The order of the low levels of LiHeH⁴⁺ (line with spacings R and 5R/4, R = 1.25 bohr)

Two electrons move in the continuum around fixed nuclei: Li, H and He lie on a line in that order, with spacings R and 5R/4, where R = 1.25. In atomic units Ĥ = h₁ + h₂ + 1/r₁₂, with h = −∇²/2 − 3/r_Li − 1/r_H − 2/r_He. Energies omit the nuclear repulsion, 3/1.25 + 2/1.563 + 6/2.813 ≈ 5.813. The point group is C∞v, of whose rotations about the z axis only multiples of 45° are used to sort the states. Levels are numbered 1¹Σ⁺, 2¹Σ⁺, … in each sector. How much of their order can be proved?

Bounds are rounded outwards (lower ones down, upper ones up). Gaps come from the printed numbers.

The states of h below −0.87 are counted by the eigenvalues above 1 of its Birman–Schwinger kernel. Expanding that in 1950 Sturmians, with a bound on the rest, shows that eigenvalue number 29 is at most 0.98, so there are only 28: 10×σ + 5×π + 3×δ + φ. Gaussian orbitals |i⟩ approximate those, and 3×π + 6×σ + δ more allow for correlation. Bounds on their residuals prove h ≥ Σ eᵢ|i⟩⟨i| − 0.87(1 − P), where P projects on all 42. These are the main ones used below, with their radius about the centre of charge, their mean inverse distance from each kind of centre (which shows where they sit) and their e:

orbital | √⟨r²⟩ | ⟨1/r_Li⟩ | ⟨1/r_H⟩ | ⟨1/r_He⟩ | e
1σ | 1.24 | 2.96 | 0.85 | 0.36 | −6.039
2σ | 1.55 | 0.50 | 0.95 | 1.63 | −3.871
3σ | 1.41 | 0.82 | 1.25 | 1.07 | −3.099
1π | 1.69 | 0.78 | 0.71 | 0.42 | −2.490
4σ | 2.4 | 0.81 | 0.51 | 0.31 | −2.132
2π | 2.2 | 0.51 | 0.55 | 0.59 | −1.874
5σ | 2.7 | 0.45 | 0.55 | 0.50 | −1.710
6σ | 2.2 | 0.61 | 0.60 | 0.67 | −1.509
1δ | 2.6 | 0.44 | 0.46 | 0.36 | −1.495

Without repulsion a configuration has its bare energy, the sum of its e. A state with an electron outside P is only known to lie above −6.039 − 0.87 = −6.909, a ceiling on every bound from these orbitals. Bazley's projection restores part of the repulsion: by Cauchy–Schwarz, 1/r₁₂ is at least the operator that is (Q r₁₂ Q)⁻¹ on a set Q of configurations and 0 elsewhere, so that replacement lowers every level. Here Q holds all 1764 products, and the true Ĥ in the same space gives upper bounds (30 s). Each gap is relative to the level's distance below the one-electron ion at −6.038.

level | leading configuration (uncertified) | its bare energy | lower | upper | gap
1¹Σ⁺ | (1σ)² 95% | −6.039 − 6.039 = −12.078 | −10.515 | −10.382 | 3.1%
1³Σ⁺ | 1σ 2σ 97% | −6.039 − 3.871 = −9.910 | −9.474 | −9.468 | 0.17%
2¹Σ⁺ | 1σ 2σ 93% | −6.039 − 3.871 = −9.910 | −9.451 | −9.439 | 0.35%
2³Σ⁺ | 1σ 3σ 95% | −6.039 − 3.099 = −9.138 | −8.492 | −8.479 | 0.53%
3¹Σ⁺ | 1σ 3σ 89% | −6.039 − 3.099 = −9.138 | −8.359 | −8.313 | 2.0%
1³Π | 1σ 1π 90% | −6.039 − 2.490 = −8.529 | −7.897 | −7.887 | 0.54%
1¹Π | 1σ 1π 83% | −6.039 − 2.490 = −8.529 | −7.859 | −7.842 | 0.94%
3³Σ⁺ | 1σ 4σ 89% | −6.039 − 2.132 = −8.171 | −7.591 | −7.580 | 0.71%
4¹Σ⁺ | 1σ 4σ 72% | −6.039 − 2.132 = −8.171 | −7.544 | −7.520 | 1.6%
2³Π | 1σ 2π 86% | −6.039 − 1.874 = −7.913 | −7.446 | −7.433 | 0.93%
2¹Π | 1σ 2π 78% | −6.039 − 1.874 = −7.913 | −7.415 | −7.391 | 1.8%
4³Σ⁺ | 1σ 5σ 77% | −6.039 − 1.710 = −7.749 | −7.370 | −7.362 | 0.60%
5¹Σ⁺ | 1σ 5σ 60% | −6.039 − 1.710 = −7.749 | −7.352 | −7.333 | 1.5%
1³Δ | 1σ 1δ 93% | −6.039 − 1.495 = −7.534 | −7.134 | −7.126 | 0.74%
1¹Δ | 1σ 1δ 93% | −6.039 − 1.495 = −7.534 | −7.133 | −7.125 | 0.74%
5³Σ⁺ | 1σ 6σ 48% | −6.039 − 1.509 = −7.548 | −7.116 | −7.097 | 1.8%

The same calculation puts every other level at −7.085 or above, so exactly 5·1 + 3·2 + 5·3 + 3·6 = 44 states lie lower, counting each level's spin and spatial degeneracy. The proved order is 1¹Σ⁺ < 1³Σ⁺ < 2¹Σ⁺ < 2³Σ⁺ < 3¹Σ⁺ < 1³Π < 1¹Π < 3³Σ⁺ < 4¹Σ⁺ < 2³Π < 2¹Π < 4³Σ⁺ < 5¹Σ⁺ < {1³Δ, 1¹Δ} < 5³Σ⁺, with overlapping enclosures in braces.

Separate Temple–Lehmann bounds with correlated Gaussians narrow 1¹Σ⁺ to [−10.3926967, −10.3926728], 1³Σ⁺ to [−9.4691322, −9.4690734], 2¹Σ⁺ to [−9.44098, −9.44080] and 1³Π to [−7.88970, −7.88868].

Where one configuration makes up at least half of both a triplet and a singlet of the same symmetry, the best of these enclosures test Hund's rule. The means are those of the pure configuration in each spin:

configuration | levels | ⟨r₁₂⟩ | ⟨1/r₁₂⟩ | singlet − triplet | lower level
1σ 2σ | 1³Σ⁺, 2¹Σ⁺ | 2.43, 2.40 | 0.466, 0.515 | [0.0280934, 0.0283322] | triplet
1σ 3σ | 2³Σ⁺, 3¹Σ⁺ | 1.92, 1.82 | 0.660, 0.833 | [0.120, 0.179] | triplet
1σ 1π | 1³Π, 1¹Π | 1.69, 1.60 | 0.709, 0.822 | [0.02968, 0.04770] | triplet
1σ 4σ | 3³Σ⁺, 4¹Σ⁺ | 1.85, 1.81 | 0.641, 0.773 | [0.036, 0.071] | triplet
1σ 2π | 2³Π, 2¹Π | 2.56, 2.53 | 0.482, 0.523 | [0.018, 0.055] | triplet
1σ 5σ | 4³Σ⁺, 5¹Σ⁺ | 2.88, 2.87 | 0.434, 0.455 | [0.010, 0.037] | triplet
1σ 1δ | 1³Δ, 1¹Δ | 2.61, 2.61 | 0.441, 0.445 | [−0.007, 0.009] | undecided